Weighted cluster bounds for the t–J model on the square lattice of plaquettes at n = 3/4

Spin-½ electrons move on an infinite two-dimensional lattice with sites A, B, C and D in each cell, and the operators c are projected so that no site is doubly occupied. Each cell's bonds, with the far end's cell offset in brackets, are of two types:
  α (in plaquettes): A–B, A–C, B–D, C–D, with t = 1, J = 1
  β (between plaquettes): B–A(1,0), D–C(1,0), C–A(0,1), D–B(0,1), with t = 0.8, J = 0.64
Each site has four bonds.

  H = Σ_bonds [−t T_ij + J(S_i·S_j − (1/4) n_i n_j)],

with T_ij = Σ_σ (c†_iσ c_jσ + h.c.), n_i = n_i↑ + n_i↓ and S_i the spin at i. There are n = 3/4 electrons per site, or 3 per cell, and e is the ground-state energy per site. How well do clusters of 2 to 10 sites bound e from below?

Bounds are rounded outwards (lower ones down, upper ones up), and a tiny safety margin can shift even round values. Unless stated otherwise, gaps and percentages come from the printed numbers.

Single bonds. First write H as a sum of two-site operators h.
  α, 4 per cell: h = −T_12 + S_1·S_2 − 0.25 n_1 n_2. With N = 0 to 2 electrons the lowest levels are 0, −1 and −1.
  β, 4 per cell: h = −0.8 T_12 + 0.64 S_1·S_2 − 0.16 n_1 n_2. The levels are 0, −0.8 and −0.64.
The minima add, so e ≥ [4 × (−1) + 4 × (−0.8)]/4 = −1.8000.

Upper bounds come from trial states. Uncorrelated sites, filled at random, have energy −369/1600. A Fermi sea with one fixed spin direction on each site (a net spin of 0.12 per site, densities that differ by up to 0.63 on equivalent sites) gives e ≤ −0.7561. Separate strips holding 7/8 of the bonds, in matrix-product states of bond dimension 120, give e ≤ −0.9989. A gap is the distance from a lower bound to −0.9989, relative to the energy −369/1600 + 0.9989 ≈ 0.7683 gained over the uncorrelated sites.

Anderson's clusters. Averaging a ground state over the lattice's symmetries keeps its energy and gives equivalent terms equal means. All sites are equivalent. So if a cluster operator h has the same total coefficient, for each type of term, as one cell of H − μ Σ n_i, then 4e − 3μ = ⟨h⟩, which is at least the lowest level λ of h over all sectors of particle number and Sᶻ. Each bound has its own best μ, and a cluster's means refer to a mixture of the lowest states of h with the right density. The table gives the lower bound on e when each total is shared equally, and when the shares are optimized. Sites are named by position, so B10 is site B of cell (1,0).
row | sites | shape | bonds | largest sector | equal weights | optimized | gap | seconds
(a) | B00 D00 A10 | path | 1α 1β | 6 | −1.6283 | −1.6247 | 81% | <0.1
(b) | B00 D00 A10 C10 | 4-ring | 2α 2β | 12 | −1.3767 | −1.3767 | 49% | <0.1
(c) | A00 B00 D00 A10 | star | 2α 1β | 12 | −1.4624 | −1.4038 | 53% | <0.1
(d) | A00 B00 C00 D00 A01 | 4-ring, one dangling site | 4α 1β | 30 | −1.4626 | −1.3474 | 45% | 0.1
(e) | B00 C00 D00 B01 C10 | star | 2α 2β | 30 | −1.2811 | −1.2576 | 34% | <0.1
(f) | A00 B00 C00 D00 A01 B01 | two 4-rings | 5α 2β | 90 | −1.3162 | −1.2364 | 31% | 0.2
(g) | A00 B00 C00 D00 B01 C10 | 4-ring, two dangling sites | 4α 2β | 90 | −1.3326 | −1.2224 | 29% | 0.2
(h) | A00 B00 C00 D00 A01 B01 C01 | two 4-rings, one dangling site | 6α 2β | 210 | −1.3220 | −1.2289 | 30% | 0.9
(i) | A00 B00 C00 D00 A01 B01 C10 | two 4-rings, one dangling site | 5α 3β | 210 | −1.2647 | −1.1846 | 24% | 0.9
(j) | A00 B00 C00 D00 A01 B01 C01 D01 | three 4-rings | 8α 2β | 560 | −1.3543 | −1.2263 | 30% | 0.7
(k) | B01 D01 C10 A11 B11 C11 D11 A12 | two 4-rings, two dangling sites | 5α 4β | 560 | −1.2636 | −1.1686 | 22% | 1
(l) | A00 B00 C00 D00 A01 B01 A10 C10 A11 | four 4-rings | 6α 6β | 1680 | −1.2249 | −1.1583 | 21% | 3
(m) | A00 B00 C00 D00 A01 B01 D01 C10 A11 | three 4-rings, one dangling site | 6α 5β | 1680 | −1.2245 | −1.1579 | 21% | 5
(n) | A00 B00 C00 D00 A01 B01 C01 D01 A10 C10 | four 4-rings | 9α 4β | 4200 | −1.2412 | −1.1548 | 20% | 29
(o) | B00 C00 D00 A01 B01 D01 A10 C10 D10 A11 | three 4-rings, two dangling sites | 6α 6β | 4200 | −1.2322 | −1.1781 | 23% | 9
With equal weights (d), (f), (g), (h), (j), (n) and (o) each lose to some smaller cluster. Optimized, (g) with 6 sites beats every equal-weight row. At equal size, optimized (e) beats (d), (g) beats (f), (k) beats (j) and (m) beats (l) despite having fewer bonds.

Number the sites as listed, from 1. Row (a) has bonds α 12, β 13. Its optimized weights, at μ = 1.46, round to
  h = −4 T_12 − 3.2 T_13 + 4 S_1·S_2 + 2.56 S_1·S_3 − n_1 n_2 − 0.64 n_1 n_3 − 2.16 n_1 − 1.52 n_2 − 2.16 n_3.
With 0, 1, 2, … electrons the lowest levels are about 0.00, −7.10, −10.880, −10.875. The proved minimum gives e ≥ [−10.8801 + 1.46 × 3]/4 ≥ −1.6251. A separate certificate, not shown, has less rounded coefficients, and its own minimum over all particle numbers gives −1.6247.

Row (f) has bonds α 12 13 24 34 56, β 35 46. Its optimized weights, at μ = 0.47, round to
  h = −0.32 T_12 − 1.25(T_13 + T_24)/2 − 1.45 T_34 − 0.98 T_56 − 3.2(T_35 + T_46)/2 + 0.28 S_1·S_2 + 1.48(S_1·S_3 + S_2·S_4)/2 + 1.7 S_3·S_4 + 0.54 S_5·S_6 + 2.56(S_3·S_5 + S_4·S_6)/2 + 0.04 n_1 n_2 − 1.84(n_1 n_3 + n_2 n_4)/2 + 0.22 n_3 n_4 + 0.58 n_5 n_6 − 0.64(n_3 n_5 + n_4 n_6)/2 + 1.1(n_1 + n_2)/2 − 0.47(n_3 + n_4)/2 − 2.51(n_5 + n_6)/2.
The levels are about 0.00, −3.63, −6.06, −6.358, −6.353, −6.357, −6.352. The proved minimum gives e ≥ [−6.3578 + 0.47 × 3]/4 ≥ −1.2370. A separate certificate with less rounded coefficients gives −1.2364.

Row (g) has bonds α 12 13 24 34, β 45 46. Its optimized weights, at μ = 0.75, round to
  h = −0.85(T_12 + T_13)/2 − 3.15(T_24 + T_34)/2 − 3.2(T_45 + T_46)/2 + 0.2(S_1·S_2 + S_1·S_3)/2 + 3.8(S_2·S_4 + S_3·S_4)/2 + 2.56(S_4·S_5 + S_4·S_6)/2 + 0.33(n_1 n_2 + n_1 n_3)/2 − 1.33(n_2 n_4 + n_3 n_4)/2 − 0.64(n_4 n_5 + n_4 n_6)/2 − 0.78 n_1 − 0.54(n_2 + n_3)/2 − 0.84 n_4 − 0.84(n_5 + n_6)/2.
The levels are about 0.00, −3.81, −6.03, −6.77, −7.139, −7.140, −7.137. The proved minimum gives e ≥ [−7.1402 + 0.75 × 3]/4 ≥ −1.2226. A separate certificate with less rounded coefficients gives −1.2224.

Row (l) has bonds α 12 13 24 34 56 78, β 27 35 46 48 69 89. In its certificate, at μ = 0.43, h is the sum over rows of the coefficient times the average of the operators.
operators | equal share | mean at equal shares (uncertified) | optimized coefficient, rounded
T_ij on α bonds, total −4:
  T_12, T_13 | 1/3 | 0.33 | −1.03
  T_24, T_34 | 1/3 | 0.35 | −2.32
  T_56, T_78 | 1/3 | 0.38 | −0.65
T_ij on β bonds, total −3.2:
  T_27, T_35 | 1/3 | 0.31 | −0.86
  T_46, T_48 | 1/3 | 0.26 | −1.94
  T_69, T_89 | 1/3 | 0.48 | −0.4
S_i·S_j on α bonds, total 4:
  S_1·S_2, S_1·S_3 | 1/3 | −0.29 | 0.79
  S_2·S_4, S_3·S_4 | 1/3 | −0.22 | 3.02
  S_5·S_6, S_7·S_8 | 1/3 | −0.36 | 0.19
n_i n_j on α bonds, total −1:
  n_1 n_2, n_1 n_3 | 1/3 | 0.59 | −0.16
  n_2 n_4, n_3 n_4 | 1/3 | 0.52 | −0.68
  n_5 n_6, n_7 n_8 | 1/3 | 0.57 | −0.16
S_i·S_j on β bonds, total 2.56:
  S_2·S_7, S_3·S_5 | 1/3 | −0.13 | 0.45
  S_4·S_6, S_4·S_8 | 1/3 | −0.09 | 2.15
  S_6·S_9, S_8·S_9 | 1/3 | −0.16 | −0.04
n_i n_j on β bonds, total −0.64:
  n_2 n_7, n_3 n_5 | 1/3 | 0.58 | −0.16
  n_4 n_6, n_4 n_8 | 1/3 | 0.52 | −0.42
  n_6 n_9, n_8 n_9 | 1/3 | 0.45 | −0.06
n_i, total −1.72:
  n_1 | 1/9 | 0.79 | −0.13
  n_2, n_3 | 2/9 | 0.75 | −0.42
  n_4 | 1/9 | 0.70 | 0.03
  n_5, n_7 | 2/9 | 0.79 | −0.33
  n_6, n_8 | 2/9 | 0.75 | −0.68
  n_9 | 1/9 | 0.67 | −0.19
The levels are about 0.00, −2.41, −4.18, −4.83, −5.40, −5.71, −5.924, −5.920, −5.921, −5.891. The proved minimum gives e ≥ [−5.9243 + 0.43 × 3]/4 ≥ −1.1586. A separate certificate with less rounded coefficients gives −1.1583. Equal weights let ⟨T_69⟩ exceed ⟨T_46⟩ by 0.22, and the optimum brings both to about 0.35.

Reweighting (l) gains 0.0666, or 29% of its gap at equal weights. By the unrounded bounds of separate runs, reweighting only S_i·S_j gives 37% of that gain, only T_ij gives 16%, only n_i gives 7% and only n_i n_j gives 6%. Reweighting all but S_i·S_j gives 38%, all but T_ij gives 77%, all but n_i gives 98% and all but n_i n_j gives over 99%.

The gap 0.1594 of (l) splits among the terms of H by the difference of their uncertified means:
term | coefficient per site | mean in the bound | in the best trial state | part of the gap
T_ij on α bonds | −1 | 0.337 | 0.324 | 0.013
T_ij on β bonds | −0.8 | 0.349 | 0.210 | 0.111
S_i·S_j on α bonds | 1 | −0.212 | −0.254 | −0.042
n_i n_j on α bonds | −0.25 | 0.549 | 0.554 | −0.001
S_i·S_j on β bonds | 0.64 | −0.166 | −0.045 | 0.077
n_i n_j on β bonds | −0.16 | 0.541 | 0.536 | 0.001

Result: −1.1548 ≤ e ≤ −0.9989, a gap of 20%. The lower bound comes from row (n), by a separate certificate that is not shown. The best mean-field energy found, −0.7561, is too high by 0.2428 to 0.3987.